Ranking 4 shapes of H₇⁶⁺

Shape I: Sites 1–7 are fixed at (0,0,2), (0,1,1), (1,1,0), (1,1,2), (2,1,1), (2,2,0) and (2,2,2), in units of 1.6/√2.
Shape II: Sites 1–7 are fixed at (0,0,1), (0,1,0), (0,1,2), (0,2,1), (1,1,1), (2,1,0) and (2,2,1), in units of 1.6/√2.
Shape III: Sites 1–7 are fixed at (0,0,1), (0,1,0), (0,1,2), (0,2,1), (1,0,2), (1,2,2) and (2,1,2), in units of 1.6/√2.
Shape IV: Sites 1–7 are fixed at (0,0,0), (0,1,1), (0,2,0), (1,0,1), (1,1,2), (1,2,1) and (2,1,1), in units of 1.6/√2.
Each site holds a proton. An electron in ℝ³ has H = −½Δ − Σ Zᵢ/rᵢ in atomic units, Zᵢ being the 7 charges and rᵢ its distances to them. How do I, II, III and IV rank by the ground energy E, and by E + U with the nuclear repulsion U?

Bounds are rounded outwards (lower ones down, upper ones up). Differences and the percentage come from the printed bounds.

First, each one's point group, its repulsion, and the upper bound from an atomic orbital exp(−Zᵢrᵢ) on the best site:
I (C₁): U = 10/1.6 + 3/√5.12 + 6/√7.68 + 1/3.2 + 1/√15.36 is in [10.3085, 10.3086]. Site 4 feels the potential 4/1.6 + 1/2.26 + 1/2.77 ≈ 3.30, and gives E ≤ −3.51.
II (Cs): U = 11/1.6 + 4/√5.12 + 4/√7.68 + 2/3.2 is in [10.7111, 10.7112]. Site 5 feels the potential 6/1.6 ≈ 3.75, and gives E ≤ −3.85.
III (C₂v): U = 10/1.6 + 4/√5.12 + 6/√7.68 + 1/3.2 is in [10.4953, 10.4954]. Site 3 feels the potential 4/1.6 + 2/2.26 ≈ 3.38, and gives E ≤ −3.58.
IV (Cs): U = 12/1.6 + 3/√5.12 + 6/√7.68 is in [10.9908, 10.9909]. Site 2 feels the potential 5/1.6 + 1/2.26 ≈ 3.57, and gives E ≤ −3.72.

By Lieb's monotonicity theorem, E can't fall if none of the 21 distances shrinks.
E(IV) ≤ E(I): sending IV's sites 1–7 to I's 6, 5, 7, 3, 1, 4, 2 stretches R₁₅ from 2.77 to 3.92, R₂₅ from 1.6 to 2.77, R₃₅ from 2.77 to 3.2 and R₄₅ from 1.6 to 2.77.

Write E = −k²/2. Relative to −½Δ + k²/2, each k/rᵢ has the eigenvalue 1/n on the nth shell of Sturmians (hydrogen orbitals with exponent k) about its site. Raising these to 1/(N+1) past shell N can only strengthen the attraction, and dropping them only weaken it, so finite matrices enclose E (Birman–Schwinger). The table has these enclosures, and how many of the 6 pairs they order.
N | I | II | III | IV | by E | by E+U | time
2 | [−4.94, −2.58] | [−5.01, −2.74] | [−4.94, −2.62] | [−5.03, −2.81] | 0 | 0 | 50 ms
4 | [−4.14, −3.85] | [−4.32, −4.08] | [−4.18, −3.94] | [−4.37, −4.16] | 1 | 2 | 80 ms
6 | [−4.096, −4.056] | [−4.287, −4.258] | [−4.144, −4.111] | [−4.342, −4.312] | 6 | 6 | 0.3 s
8 | [−4.089, −4.073] | [−4.281, −4.267] | [−4.137, −4.122] | [−4.336, −4.322] | 6 | 6 | 1.6 s

With the best bounds above, the differences in E are II − IV in [0.041, 0.069], III − II in [0.130, 0.159] and I − III in [0.033, 0.064]. So IV < II < III < I. The widest enclosure is 6.9% of the least difference between IV and I, 0.233. The single orbitals wrongly put II below IV. The differences in E + U are III − I in [0.122, 0.154], II − III in [0.056, 0.086] and IV − II in [0.210, 0.239]. So I < III < II < IV.